The Ising ferromagnet in a field on a two-dimensional net with coordination 3, 4 and 5, from its Lee–Yang zeros

The infinite net has sites A, B, C and D in each cell (r₁,r₂). The bonds are A–B, A–B(1,0), A–C, A–D(1,−1), B–C, B–D, B–D(0,−1), C–D and their translates, where a bare letter means cell 0. Relative to all spins up, each bond of unlike spins has weight u = e^(−2βJ) = 3/5, and each down spin z = e^(−2βh) = 1/2. Bound p = lim (ln Z)/N per site.

Bounds are rounded outwards (lower ones down, upper ones up), and the table's gaps come from the printed numbers.

By Lee and Yang all zeros lie at z = e^(iθ), so p is the mean of g(x) = ½ ln(1/4 + (1/2)x) over x = 2 − 2cos θ in [0, 4], and g's derivatives alternate in sign. The cluster expansion p = Σ bₖzᵏ gives cₖ = ⟨cos kθ⟩ = −k bₖ, and then ⟨x⟩ = 2 − 2c₁, ⟨x²⟩ = 6 − 8c₁ + 2c₂, and so on.

A cell has one site of coordination 3, two sites of coordination 4 and one site of coordination 5, eight bonds, three triangles and one four-ring. Expanding the density of down spins on Weitz's tree of self-avoiding walks gives, per cell of four sites:
4b₁ = u³ + 2u⁴ + u⁵, so c₁ = −432/3125
4b₂ = 2u⁵ + (3/2)u⁶ + 2u⁷ − 3u⁸ − 4u⁹ − (1/2)u¹⁰, so c₂ ≈ −0.09388
4b₃ = 2u⁶ + 4u⁷ + 2u⁸ − (5/3)u⁹ − 12u¹⁰ − 16u¹¹ + (8/3)u¹² + 14u¹³ + 6u¹⁴ + (1/3)u¹⁵, so c₃ ≈ −0.09032
4b₄ = u⁶ + 10u⁸ + 6u⁹ − 11u¹⁰ − 22u¹¹ − (161/4)u¹² − 22u¹³ + 39u¹⁴ + 90u¹⁵ + (83/2)u¹⁶ − 44u¹⁷ − 41u¹⁸ − 8u¹⁹ − (1/4)u²⁰, so c₄ ≈ −0.08488
4b₅ = 6u⁸ + 12u⁹ + 8u¹⁰ − 12u¹¹ − 60u¹² − 103u¹³ − 58u¹⁴ + (466/5)u¹⁵ + 254u¹⁶ + 318u¹⁷ + 52u¹⁸ − 440u¹⁹ − (2148/5)u²⁰ + 41u²¹ + 218u²² + 91u²³ + 10u²⁴ + (1/5)u²⁵, so c₅ ≈ −0.06571
4b₆ = u⁸ + 10u⁹ + 19u¹⁰ + 28u¹¹ − 45u¹² − 152u¹³ − 171u¹⁴ − (694/3)u¹⁵ + 178u¹⁶ + 926u¹⁷ + (1987/2)u¹⁸ + 408u¹⁹ − 976u²⁰ − (7774/3)u²¹ − 1927u²² + 1316u²³ + 2948u²⁴ + 1024u²⁵ − 850u²⁶ − (2176/3)u²⁷ − 171u²⁸ − 12u²⁹ − (1/6)u³⁰, so c₆ ≈ −0.05188
The next cₖ are about −0.0349, −0.0215, −0.00835, 8.19×10⁻⁵, 0.00786.

For k = 0, 1, …, the moments mₖ = ⟨xᵏ⟩ begin 1, 7114/3125, then about 6.91815, 23.2012, 81.5007, 294.091. The means of (4 − x)xᵏ begin 5386/3125, then about 2.18777, 4.47138, 11.3042, 31.9118. These means, and the rules and series below, use the unrounded cₖ.

A Gauss, Radau or Lobatto rule replaces the spectrum by a few weighted nodes with the same moments up to order K, fixing none, one or both ends of x's range as nodes. The others are the roots of a polynomial that is orthogonal under the weight which vanishes at those ends. The rule integrates a Hermite interpolant of g, whose remainder has one sign, so rules with a node at 0 give lower bounds and the others upper bounds.
K = 1: Lobatto gives 0.4309 g(0) + 0.5691 g(4) ≈ −0.299 + 0.231, so p ≥ −0.068.
   Gauss gives g(2.2765), so p ≤ 0.165.
K = 2: Radau gives 0.2509 g(0) + 0.7491 g(3.039) ≈ −0.1739 + 0.2138, so p ≥ 0.039.
   Radau gives 0.6312 g(1.269) + 0.3688 g(4) ≈ −0.039 + 0.150, so p ≤ 0.111.
K = 3: Lobatto gives 0.1633 g(0) + 0.5472 g(2.044) + 0.2895 g(4) ≈ −0.113 + 0.066 + 0.117, so p ≥ 0.070.
   Gauss, from the roots of x² − 4.2933x + 2.8554, gives 0.4510 g(0.8228) + 0.5490 g(3.471) ≈ −0.0932 + 0.1883, so p ≤ 0.096.
K = 4: Radau, from the roots of x² − 5.04914x + 5.15247, gives 0.11186 g(0) + 0.42855 g(1.4196) + 0.45959 g(3.6296) ≈ −0.07754 − 0.00879 + 0.16661, so p ≥ 0.0802.
   Radau, from the roots of x² − 3.321949x + 1.622421, gives 0.346055 g(0.594947) + 0.42827 g(2.7270) + 0.225676 g(4) ≈ −0.104239 + 0.102443 + 0.091504, so p ≤ 0.0898.

Gaps are relative to the last row's midpoint, p ≈ 0.0865, and K = 9 is skipped.
K | p ≥ | p ≤ | gap/p
5 | 0.0840 | 0.0878 | 4.4%
6 | 0.0855 | 0.0871 | 1.8%
7 | 0.08612 | 0.08675 | 0.73%
8 | 0.08636 | 0.08663 | 0.31%
10 | 0.086508 | 0.086556 | 0.055%
11 | 0.086527 | 0.086548 | 0.024%
These rules and 11 exact moments took 3 s. Up to K = 1 the lower rules don't beat the trivial p ≥ 0. The cluster expansion begins with about 0.06912 + 0.01174 + 0.003763 + 0.001326 ≈ 0.08595. Over a range of z, K = 8 gives:
z | p ≥ | p ≤
1/10 | 0.014325 | 0.014326
1/4 | 0.038062 | 0.038063
1/2 | 0.08636 | 0.08663
3/4 | 0.1492 | 0.1564
9/10 | 0.185 | 0.216

The magnetization is M = ⟨(3/4)/(1/4 + (1/2)x)⟩. That function's derivatives have the opposite signs, so the K = 11 rules swap sides and give 0.77504 ≤ M ≤ 0.77551. Using only |cₖ| ≤ 1 beyond order 11 would leave a gap of 7.6×10⁻⁵ in p, 3.6 times the one in the row K = 11.